When does the finite-range well 1 − r + r² first bind in the s wave? Pointwise and averaged bounds

Take H = −∇² − g v(r) (ħ = 1, mass ½) in the continuum in three dimensions, with v(r) = 1 − r + r² for r < 1 and v = 0 beyond. Bound states with ℓ = 0 appear at g = g₁, g₂, …. Write the radial function at zero energy as f, and bound g₁ by iterating from f₀ = 1 − r/2. Compare the start 1 − r⁴/5, and the case of ℓ = 1.

Bounds are rounded outwards (lower ones down, upper ones up), and Temple's parameter ρ is rounded down. Errors and gaps come from the printed numbers.

Let h = Gf be the bounded solution of −h″ − 2h′/r = v f on r ≤ 1 with h′(1) = −h(1), which joins on to the radial function 1/r outside. G has a positive kernel and eigenvalues 1/gⱼ, so g₁ lies between the extremes of f/Gf for any positive f (Collatz–Wielandt). Put fₙ₊₁ = Gfₙ.

v f₀ = 1 − 3r/2 + 3r²/2 − r³/2
f₁ = 11/40 − r²/6 + r³/8 − 3r⁴/40 + r⁵/60
f₀/f₁ has its minimum (1/2)/(7/40) = 20/7 ≈ 2.8571 at r = 1, and has its maximum 1/(11/40) = 40/11 ≈ 3.6364 at r = 0. Indeed f₀ − (20/7)f₁ = (1 − r)²(9 − 3r + 5r² − 2r³)/42 ≥ 0.
v f₁ = 11/40 − 11r/40 + 13r²/120 + 7r³/24 − 11r⁴/30 + 13r⁵/60 − 11r⁶/120 + r⁷/60
f₂ = 5533/60480 − 11r²/240 + 11r³/480 − 13r⁴/2400 − 7r⁵/720 + 11r⁶/1260 − 13r⁷/3360 + 11r⁸/8640 − r⁹/5400
f₁/f₂ has its minimum (7/40)/(4489/75600) = 13230/4489 ≈ 2.9472 at r = 1, and has its maximum (11/40)/(5533/60480) = 1512/503 ≈ 3.0060 at r = 0. Indeed f₁ − (13230/4489)f₂ = (1 − r)²(11583 + 23166r − 33311r² + 34022r³ − 25851r⁴ + 11928r⁵ − 5733r⁶ + 1176r⁷)/2154720 ≥ 0.
v f₂ = 5533/60480 − 5533r/60480 + 2761r²/60480 + 11r³/160 − 89r⁴/1200 + 67r⁵/3600 + 73r⁶/5600 − 5r⁷/224 + 839r⁸/60480 − 179r⁹/33600 + 7r¹⁰/4800 − r¹¹/5400
f₃ = 3203539/103783680 − 5533r²/362880 + 5533r³/725760 − 2761r⁴/1209600 − 11r⁵/4800 + 89r⁶/50400 − 67r⁷/201600 − 73r⁸/403200 + r⁹/4032 − 839r¹⁰/6652800 + 179r¹¹/4435200 − 7r¹²/748800 + r¹³/982800
f₂/f₃ has its minimum (4489/75600)/(2604439/129729600) = 7703124/2604439 ≈ 2.9577 at r = 1, and has its maximum (5533/60480)/(3203539/103783680) = 9494628/3203539 ≈ 2.9638 at r = 0.

G is symmetric, so aᵢ₊ⱼ = ∫₀¹ r² v fᵢ fⱼ dr depends only on i + j, and each aₖ/aₖ₊₁ is a Rayleigh quotient above g₁.
a₀ = 1/3 − 1/2 + 9/20 − 5/24 + 1/28 = 31/280 ≈ 0.1107143
a₁ = 11/120 − 33/320 + 59/1200 + 19/480 − 41/560 + 1/20 − 1/45 + 1/160 − 1/1320 = 41411/1108800 ≈ 0.03734758, a₀/a₁ = 122760/41411 ≈ 2.964430
a₂ ≈ 0.012619047, a₁/a₂ = 48450870/16370639 ≈ 2.959620
a₃ ≈ 0.0042644931, a₂/a₃ ≈ 2.959097
a₄ ≈ 0.0014411750, a₃/a₄ ≈ 2.959039

Temple's inequality needs a number ρ ≤ g₂. Here Tr G = ∫₀¹ r v dr = 5/12 ≈ 0.41667, so g₁ ≤ a₁/a₂ ≤ 2.96 gives g₂ ≥ 1/(5/12 − 1/2.96) ≥ 12.6. With ρ = 12.6, g₁ ≥ (ρaₖ₊₁ − aₖ)/(ρaₖ₊₂ − aₖ₊₁) if the numerator is positive, and k = 0 gives about 0.3598653/0.1216524. The row for fₙ gives the extremes of fₙ₋₁/fₙ, and then Temple's lower and Rayleigh's upper bound from the unrounded moments up to a₂ₙ, each pair with its relative gap.

iterate | least ratio | greatest | gap/g₁ | Temple | Rayleigh | gap/g₁
f₁ | 2.85 | 3.64 | 27% | 2.95814 | 2.95962 | 0.050%
f₂ | 2.947 | 3.006 | 2.0% | 2.959021 | 2.9590390 | 0.00061%
f₃ | 2.9576 | 2.9638 | 0.21% | 2.95903167 | 2.959031890 | 7.4×10⁻⁶%

A validated node count gives 2.959031801 < g₁ < 2.959031802, and g₂ ≈ 26.73. Measured from the middle of that interval, the last step divided the least ratio's error by 8.4 and Rayleigh's by 81.

Starting instead from f₀ = 1 − r⁴/5:
v f₀ = 1 − r + r² − r⁴/5 + r⁵/5 − r⁶/5
f₁ = 65/168 − r²/6 + r³/12 − r⁴/20 + r⁶/210 − r⁷/280 + r⁸/360
f₀/f₁ has its minimum 1/(65/168) = 168/65 ≈ 2.5846 at r = 0, and has its maximum (4/5)/(649/2520) = 2016/649 ≈ 3.1063 at r = 1. Indeed f₀ − (168/65)f₁ = r²(420 − 210r − 69r² − 12r⁴ + 9r⁵ − 7r⁶)/975 ≥ 0.
v f₁ = 65/168 − 65r/168 + 37r²/168 + r³/4 − 3r⁴/10 + 2r⁵/15 − 19r⁶/420 − r⁷/120 + r⁸/90 − 2r⁹/315 + r¹⁰/360
f₂ = 8179/61600 − 65r²/1008 + 65r³/2016 − 37r⁴/3360 − r⁵/120 + r⁶/140 − r⁷/420 + 19r⁸/30240 + r⁹/10800 − r¹⁰/9900 + r¹¹/20790 − r¹²/56160
f₁/f₂ has its minimum (65/168)/(8179/61600) = 71500/24537 ≈ 2.9140 at r = 0, and has its maximum (649/2520)/(624149/7207200) = 1856140/624149 ≈ 2.9739 at r = 1.
a₀ = 1/3 − 1/4 + 1/5 − 2/35 + 1/20 − 2/45 + 1/275 − 1/300 + 1/325 = 8473/36036 ≈ 0.2351260
a₁ ≈ 0.07927066, a₀/a₁ ≈ 2.966116
a₂ ≈ 0.02678235, a₁/a₂ ≈ 2.959810
So a₁/a₂ gives g₁ ≤ 2.95982, an error of 0.027% instead of 0.020%, and f₁/f₂ lies between 2.913 and 2.974, a gap of 2.1% instead of 2.0%.

For ℓ = 1, the radial function is r f, −h″ − 4h′/r = v f with h′(1) = −3h(1), and aᵢ₊ⱼ = ∫₀¹ r⁴ v fᵢ fⱼ dr. From f₀ = 1 − 3r/4:
v f₀ = 1 − 7r/4 + 7r²/4 − 3r³/4
f₁ = 49/720 − r²/10 + 7r³/72 − r⁴/16 + 3r⁵/160
f₀/f₁ has an interior minimum just above 11.6 at r ≈ 0.91, and has its maximum 1/(49/720) = 720/49 ≈ 14.694 at r = 0.
v f₁ = 49/720 − 49r/720 − 23r²/720 + 71r³/360 − 187r⁴/720 + 257r⁵/1440 − 13r⁶/160 + 3r⁷/160
f₂ = 6829/1209600 − 49r²/7200 + 49r³/12960 + 23r⁴/20160 − 71r⁵/14400 + 187r⁶/38880 − 257r⁷/100800 + 13r⁸/14080 − r⁹/5760
f₁/f₂ has its minimum (31/1440)/(110233/59875200) = 1288980/110233 ≈ 11.693 at r = 1, and has its maximum (49/720)/(6829/1209600) = 82320/6829 ≈ 12.054 at r = 0.
a₀ = 1/5 − 5/12 + 7/16 − 33/128 + 1/16 = 49/1920 ≈ 0.02552083
a₁ = 1128371/518918400 ≈ 0.002174467, a₀/a₁ = 13243230/1128371 ≈ 11.73659
a₂ ≈ 0.000185333400, a₁/a₂ ≈ 11.73273
a₃ ≈ 0.0000157974441, a₂/a₃ ≈ 11.73186
a₄ ≈ 1.34656565×10⁻⁶, a₃/a₄ ≈ 11.73166
Tr G = 5/36 ≈ 0.13889 and g₁ ≤ a₁/a₂ ≤ 11.74 allow ρ = 18.6. Temple's quotient at f₂ is about 0.00010849906/(9.2486771×10⁻⁶), so the moments give 11.73130 ≤ g₁ ≤ 11.731656, while f₁/f₂ lies between 11.693 and 12.06. These gaps are 0.0030% and 3.1% of the node count's g₁ ≈ 11.7316.